Completing the square for HeH₃⁴⁺ as a kite

Nuclei 1,2 (charge 1) are at height z = 0, 0.4 from the z axis, at azimuths 0° and 180°; nucleus 3 (charge 2) is at (0,0,1.36); nucleus 4 (charge 1) is at (0,0,−0.96). They are held fixed. An electron in ℝ³, at distances r₁, …, r₄ from them, has H = −½Δ − 1/r₁ − 1/r₂ − 2/r₃ − 1/r₄ in atomic units. We bound its ground energy E from below by an inequality that holds point by point.

Bounds are rounded outwards (lower ones down, upper ones up). Gaps, and the percentages of them closed, come from the printed numbers.

For any real vector field F, ‖∇ψ + Fψ‖² ≥ 0 shows that E is at least the infimum of W = V + ½div F − ½|F|², V being H's potential. With unit vectors uᵢ pointing away from the nuclei, div uᵢ = 2/rᵢ. So F = u₁ + u₂ + 2u₃ + u₄ cancels V exactly, but reaches |F| = 5 far away and proves only E ≥ −12.5.

The point group C₂v makes the sites within {1,2} equivalent. The distances are
site | to 1 | to 2 | to 3 | to 4
1 | 0 | 0.8 | 1.42 | 1.04
3 | 1.42 | 1.42 | 0 | 2.32
4 | 1.04 | 1.04 | 2.32 | 0

Keep those cusps but let F = Σ fᵢuᵢ weaken with tᵢ = rᵢ/(rᵢ + 1). Then V + ½div F = Σ [(fᵢ − Zᵢ)/rᵢ + ½uᵢ·∇fᵢ], Zᵢ being the charges. Tuning the coefficients, and then searching among round ones nearby, gives
f₁ = 1 − 3.3t₁ − 2.5t₁² + 0.3t₁t₂ + 3.8t₁t₃ + 2.1t₁t₄,
f₃ = 2 − 1.4t₃ − 3.7t₃² + 2.3t₃(t₁+t₂) − 0.5t₃t₄,
f₄ = 1 + 1.1t₄ − 2t₄² + 1.1t₄(t₁+t₂) − 3.4t₄t₃,
and the others by symmetry. Far away every t is 1, so Σ fᵢ = 2×1.4 + 1 + (−1.1) = 2.7 and W = −3.645. At some nearer points, in floating point, with W from the two rounded columns before it:
point | all tᵢ | all fᵢ | V + ½div F | ½F² | W
centroid | 0.29 0.29 0.56 0.51 | 0.78 0.78 0.67 0.39 | −4.051 | 0.005 | −4.056
midway 1–2 | 0.29 0.29 0.58 0.49 | 0.80 0.80 0.58 0.41 | −3.957 | 0.015 | −3.972
midway 1–4 | 0.34 0.43 0.65 0.34 | 0.71 0.52 0.58 0.68 | −3.485 | 0.541 | −4.026
midway 1–3 | 0.41 0.48 0.41 0.62 | 0.46 0.30 1.50 0.64 | −3.826 | 0.172 | −3.998
midway 3–4 | 0.31 0.31 0.54 0.54 | 0.75 0.75 0.80 0.40 | −4.108 | 0.036 | −4.144
At a nucleus W stays finite, but can depend on the direction of approach: −3.78 ± 0.46 at 1, −3.41 ± 0.75 at 3 and −3.87 ± 0.22 at 4. The lowest value that a search finds is −4.393, at the distances 1.5, 1.5, 0.46, 2.3 from the nuclei. Points prove nothing between them, so interval arithmetic covers space, up to symmetry, with about 60000 boxes, and proves W ≥ −4.4 in all of them and beyond. Hence E ≥ −4.4.

W is concave in the coefficients, so tuning them is a convex problem. The proved floors below come from unrounded coefficients, tuned with a penalty on their size and a margin far away to spare boxes; the last column is the optimum without those, on sample points and uncertified. If ten million boxes give no proof, the penalty is raised, and the table counts only the last try. Gaps are measured from the top of −4.1885 ≤ E ≤ −4.1823, which 15 Sturmian shells give in 1.6 s.
terms in fᵢ | coefficients | E ≥ | gap/(−E) | boxes | time | optimum
tᵢ | 3 | −6.78 | 62% | 4000 | 0.7 s | −6.75
up to tᵢ² | 6 | −5.34 | 28% | 10000 | 0.2 s | −5.30
up to tᵢ⁴ | 12 | −4.87 | 16% | 80000 | 0.5 s | −4.80
up to tᵢ², tᵢtⱼ | 13 | −4.33 | 3.5% | 500000 | 1.8 s | −4.32
up to tᵢ³, tᵢtⱼ | 16 | −4.268 | 2.0% | 2000000 | 4.1 s | −4.266
up to tᵢ⁴, tᵢtⱼ, tᵢ²tⱼ, tᵢtⱼ² | 33 | −4.228 | 1.1% | 2000000 | 5.3 s | −4.208

From the optimum −5.30, two more powers of tᵢ close 45% of the gap, and the products tᵢtⱼ instead close 88%. Leaving out one product and its symmetric partners lowers the optimum −4.32 to −4.52 for t₁t₃ (1.42 apart), −4.40 for t₃t₄ (2.32 apart) and −4.36 for t₁t₄ (1.04 apart), but widens the fourth row's optimal gap by under a fifth for t₁t₂ (0.8 apart).